Ground-state bootstrap of a soft mode with three components

On the whole of ℝ³, with ħ = 1, H = ½(p_x² + p_y² + p_z²) + V and
  V = −0.25(x² + y² + z²) + (x² + y² + z²)² + 0.5(x²y² + x²z² + y²z²) − 3xy − xyz.
Bound the ground energy E₀ on both sides.

Bounds, including derived ones, are rounded outwards (lower ones down, upper ones up). Widths, growth factors and percentages come from the printed numbers, and keep two significant digits.

Expanded, V = x⁴ + 2.5x²y² + 2.5x²z² + y⁴ + 2.5y²z² + z⁴ − xyz − 0.25x² − 3xy − 0.25y² − 0.25z². The ground state is invariant under (x, y) → (−x, −y) and (x, y) → (y, x). The partial derivatives of V are
  V_x = 4x³ + 5xy² + 5xz² − yz − 0.5x − 3y
  V_y = 5x²y + 4y³ + 5yz² − xz − 3x − 0.5y
  V_z = 5x²z + 5y²z + 4z³ − xy − 0.5z
Stationarity, ⟨[H, O]⟩ = 0, gives
  O = xp_x: ⟨p_x²⟩ = 4⟨x⁴⟩ + 5⟨x²y²⟩ + 5⟨x²z²⟩ − ⟨xyz⟩ − 0.5⟨x²⟩ − 3⟨xy⟩
  O = zp_z: ⟨p_z²⟩ = 5⟨x²z²⟩ + 5⟨y²z²⟩ + 4⟨z⁴⟩ − ⟨xyz⟩ − 0.5⟨z²⟩
  O = p_z: 5⟨x²z⟩ + 5⟨y²z⟩ + 4⟨z³⟩ − ⟨xy⟩ − 0.5⟨z⟩ = 0
So E₀ = ⟨ε⟩, with ε = 3x⁴ + 7.5x²y² + 7.5x²z² + 3y⁴ + 7.5y²z² + 3z⁴ − 2.5xyz − 0.5x² − 6xy − 0.5y² − 0.5z².

Every state has ⟨O†O⟩ ≥ 0, and the ground state also has ⟨O†[H, O]⟩ ≥ 0, as O cannot lower its energy. For O = ∂_x + W, with a polynomial W, these are ⟨P⟩ ≥ 0 and ⟨N⟩ ≥ 0, where
  P = xV_x + W² − W_x, N = ½V_xx − 2WV_x + 0.5|∇W|², and likewise in the other variables.

From below:
  O = ∂_x + 1.7x − 0.8y − 0.2xz − 0.2yz: P₁ = 4x⁴ + 5x²y² + 5.04x²z² + 0.08xyz² + 0.04y²z² − 0.68x²z − 1.36xyz + 0.32y²z + 2.39x² − 5.72xy + 0.64y² + 0.2z − 1.7
  O = ∂_y − 0.8x + 1.7y − 0.2xz − 0.2yz: P₂ = 5x²y² + 0.04x²z² + 0.08xyz² + 4y⁴ + 5.04y²z² + 0.32x²z − 1.36xyz − 0.68y²z + 0.64x² − 5.72xy + 2.39y² + 0.2z − 1.7
  O = ∂_z − 0.1 + 1.9z + 0.1x² − 0.3xy + 0.1y² + 0.1z²: P₃ = 0.01x⁴ − 0.06x³y + 0.11x²y² + 5.02x²z² − 0.06xy³ − 0.06xyz² + 0.01y⁴ + 5.02y²z² + 4.01z⁴ + 0.38x²z − 2.14xyz + 0.38y²z + 0.38z³ − 0.02x² + 0.06xy − 0.02y² + 3.09z² − 0.58z − 1.89
  ε − 0.5P₁ − 0.5P₂ − 0.5P₃ = 0.995x⁴ + 0.03x³y + 2.445x²y² + 2.45x²z² + 0.03xy³ − 0.05xyz² + 0.995y⁴ + 2.45y²z² + 0.995z⁴ − 0.01x²z − 0.07xyz − 0.01y²z − 0.19z³ − 2.005x² − 0.31xy − 2.005y² − 2.045z² + 0.09z + 2.645
This equals 1.45 + Σ vᵀGv, where the positive pivots of G's Gaussian elimination show that it is a sum of squares:
  v = (z², y², xy, x², z, 1), G = [0.995, 0.867, 0.165, 0.867, −0.095, −1.05; 0.867, 0.995, 0.015, 0.867, −0.005, −1.0025; 0.165, 0.015, 0.711, 0.015, −0.035, −0.155; 0.867, 0.867, 0.015, 0.995, −0.005, −1.0025; −0.095, −0.005, −0.035, −0.005, 0.055, 0.045; −1.05, −1.0025, −0.155, −1.0025, 0.045, 1.195], pivots ≈ 1.0, 0.24, 0.61, 0.18, 0.0090, 0.019
  v = (yz, xz), G = [0.716, −0.19; −0.19, 0.716], pivots ≈ 0.72, 0.67
Hence E₀ ≥ 1.45.

From above:
  O = ∂_x + 2.9x − 0.2y: N₄ = −23.2x⁴ + 1.6x³y − 29x²y² − 29x²z² + 2xy³ + 2xyz² + 5.8xyz − 0.4y²z + 8.9x² + 17.2xy + 1.3y² + 2.5z² + 3.975
  O = ∂_y − 0.2x + 2.9y: N₅ = 2x³y − 29x²y² + 1.6xy³ + 2xyz² − 23.2y⁴ − 29y²z² − 0.4x²z + 5.8xyz + 1.3x² + 17.2xy + 8.9y² + 2.5z² + 3.975
  O = ∂_z + 2.9z: N₆ = −29x²z² − 29y²z² − 23.2z⁴ + 5.8xyz + 2.5x² + 2.5y² + 8.9z² + 3.955
  −ε − 0.16N₄ − 0.16N₅ − 0.17N₆ = 0.712x⁴ − 0.576x³y + 1.78x²y² + 2.07x²z² − 0.576xy³ − 0.64xyz² + 0.712y⁴ + 2.07y²z² + 0.944z⁴ + 0.064x²z − 0.342xyz + 0.064y²z − 1.557x² + 0.496xy − 1.557y² − 1.813z² − 1.94435
This equals −2.85 + Σ vᵀGv:
  v = (z², y², xy, x², 1), G = [0.944, 0.795, −0.23, 0.795, −0.9065; 0.795, 0.712, −0.288, 0.71, −0.7875; −0.23, −0.288, 0.36, −0.288, 0.2575; 0.795, 0.71, −0.288, 0.712, −0.7875; −0.9065, −0.7875, 0.2575, −0.7875, 0.90565], pivots ≈ 0.94, 0.042, 0.095, 0.0037, 0.018
  v = (yz, xz, y, x), G = [0.48, −0.09, 0.032, −0.085; −0.09, 0.48, −0.086, 0.032; 0.032, −0.086, 0.018, −0.0095; −0.085, 0.032, −0.0095, 0.018], pivots ≈ 0.48, 0.46, 0.0020, 0.0018
Hence E₀ ≤ 2.85.

Give weight 1 to x, y and z and weight 2 to each momentum. Both conditions, for all O up to a total weight, and stationarity, for products of two such O, form a semidefinite program in the moments. Its least and greatest ⟨H⟩ bound E₀, and its duals are checked exactly. The width between the bounds is relative to the zero-point energy, E₀ − min V ≈ 2.88.

constraints | free moments | lower | upper | width | seconds
⟨V⟩ with position moments only | 13 | −0.7029 | none | — | 0.03
weight 2, without ⟨O†[H, O]⟩ ≥ 0 | 12 | 1.59 | none | — | 0.04
weight 2 (13 operators) | 17 | 1.59 | 2.81 | 0.42 | 0.07
weight 3 (32 operators) | 45 | 2.1692 | 2.30 | 0.045 | 0.2
weight 4 (71 operators) | 85 | 2.177611 | 2.1799 | 7.9×10⁻⁴ | 1
weight 5 (140 operators) | 165 | 2.17767592 | 2.1776831 | 2.5×10⁻⁶ | 10

Trial states give E₀ ≤ 2.32 (Hartree product) and E₀ ≤ 2.17767616 (24 oscillator states a variable). The bootstrap's upper bound passes the first at weight 3.

With constraints left out at weight 4, each bound's distance from the opposite end of the best interval, [2.17767592, 2.17767616], grows by the factor in brackets:

restriction | lower | upper
momenta appear in no product | 2.156 (×330) | 2.75 (×260)
no O above weight 2 mixes three variables | 2.177599 (×1.2) | 2.1814 (×1.7)
⟨O†O⟩ only without momenta | 2.03 (×2300) | 2.29 (×51)
⟨O†O⟩ only to weight 3 | 2.1707 (×110) | 2.218 (×18)
no O of weight 4 acts on z | 2.1757 (×30) | 2.236 (×26)

The same constraints bound other means. The further columns are uncertified.

mean of | certified at weight 4 | a loose optimum at weight 2, without ⟨O†[H, O]⟩ ≥ 0 | Hartree product state
z | [0.01362, 0.01435] | 0.028 | 0 within 10⁻⁴
x² | [0.2681, 0.2692] | 0.3800 | 0.24
z² | [0.23555, 0.23611] | 0.26 | 0.24
xy | [0.0809, 0.0821] | 0.18 | 0 within 10⁻⁴
y²z² | [0.05757, 0.05788] | 0.00030 | 0.056
x⁴ | [0.19609, 0.19699] | 0.3427 | 0.16
p_x² | [1.0569, 1.0585] | 0.85 | 1.07

The loose optimum has ⟨x⁴⟩/⟨x²⟩² = 2.37, while the true ratio is in [2.705, 2.741]. The variance of x is at least 0.268, so the dipole sum rule makes its polarizability at least 4 × 0.268² ≥ 0.287. A Gaussian with variances 0.23, 0.23 and 0.23 gives E₀ ≤ 2.331, above the best upper bound by 5.3% of the zero-point energy.